Delsarte–Yudin and Cohn–Woo three-point bounds for 32 axes on ℝP⁹ with the frame potential (1 − r²)³

N = 32 undirected axes in ℝ¹⁰ act as classical particles. Two at an angle θ have the distance r = sin θ. The energy E sums (1 − r²)³ over all 496 pairs, and E₀ is its minimum.

Bounds are rounded outwards (lower ones down, upper ones up). The percentages that pairs and triples leave or close come from the printed bounds.

With t = cos²θ, a pair has f(t) = t³. The zonal polynomials of ℝP⁹ are P₁ = (10t − 1)/9, P₂ = (56t² − 24t + 1)/33, P₃ = (1344t³ − 1120t² + 210t − 5)/429, P₄ = (8448t⁴ − 10752t³ + 4032t² − 448t + 7)/1287, … By the addition theorem, each structure factor S_k = 1 + (1/16) Σ_pairs P_k(t) is a sum of squares. For h = Σ c_k P_k,
E = 512 c₀ − 16 h(1) + Σ_pairs (f − h) + 16 Σ_(k≥1) c_k S_k,
so E₀ ≥ 512 c₀ − 16 h(1) if h ≤ f and c₁, c₂, … ≥ 0.

Where should h touch f? The uniform moments are ⟨t^j⟩ = 1/10, 1/40, … If S₁ to S_m vanished, a particle's 31 partners would have Σ t^j = 32⟨t^j⟩ − 1 = 11/5, −1/5, … up to j = m. Rule m, the Gauss or Radau quadrature for these sums, puts w partners at each root t of a polynomial. As f's derivatives are nonnegative, its Hermite interpolant there is an h ≤ f. Each has c_k ≥ 0, and proves E₀ ≥ 16 Σ w f. The last column is the rule's own 1 + Σ w P_(m+1)(t), which no real configuration can make negative. All entries are calculated from the unrounded t and w.
m | polynomial | t (w) | f(t) | lower bound | S_(m+1)
1 | 155t − 11 | 0.071 (31) | 0.0003574 | 0.1772 | 0.60
At m = 2, the rule has a root outside (0, 1). Rule 1 has S₃ = 1.3, S₄ = 0.80, S₅ = 1.1, S₆ = 0.97, S₇ = 1.0, and nothing negative up to k = 12, so by duality those degrees add nothing.

The tangent at t = 0.07 is, to 7 decimals,
h = 0.000343 + 0.0147(t − 0.07)
= −0.000686 + 0.0147t
= 0.000784 + 0.01323 P₁.
Here f − h = (t − 0.07)² f⁽²⁾(ξ)/2 ≥ 0, h(1) = 0.014014 and E₀ ≥ 0.177.

Rule 1 needs equiangular axes with Σ_z (x·z)(z·y) = (16/5) x·y. Among the 30 triangles on a pair, positive minus negative products of cosines would number (6/5)/√t = 4.5045, so 17.2523 would be positive, which isn't an integer. About one particle, each of its partners would see others at azimuthal cosines 0.21 (×17.252), −0.363 (×12.748), so (from the unrounded values) their structure factors on S⁸ would start 0, 0, 0.76, 0.56, 1.36, 1.35.

For three distinct particles x, y, z let u = x·y, v = x·z, p = y·z − uv and q = (1 − u²)(1 − v²). The zonal polynomials of the azimuths about x become Q₀ = 1, Q₁ = p, Q₂ = (9p² − q)/8, Q₃ = (11p³ − 3pq)/8, Q₄ = (143p⁴ − 66p²q + 3q²)/80, Q₅ = (39p⁵ − 26p³q + 3pq²)/16, … Averaged over triples, for i, j of the parity of k, M_k[i, j] = 30⟨u^i v^j Q_k⟩ + ⟨u^(i+j) (1 − u²)^k⟩ is positive semidefinite, by the same addition theorem, and the Gram determinant requires q ≥ p². A semidefinite program adds this up to total degree D, and interval arithmetic verifies its bound.
D | moments | nearest shells t (w) with w > 0.06, uncertified | lower bound | seconds
8 | 14 | 0.07 (31) | no gain | 0.2
12 | 33 | 0.07 (31) | no gain | 0.5
16 | 63 | 0.07 (31) | no gain | 3.0
20 | 107 | 0.07 (31) | no gain | 7.5

The best of 1000 numerical descents has, numerically, 7 kinds of site, with t from 0.026 to 0.138. Its verified energy gives 0.1772 ≤ E₀ ≤ 0.2351. Pairs alone leave 25% of the upper bound. Triples close 0% of that at D = 8, 0% at D = 12, 0% at D = 16 and 0% at D = 20, leaving 25%.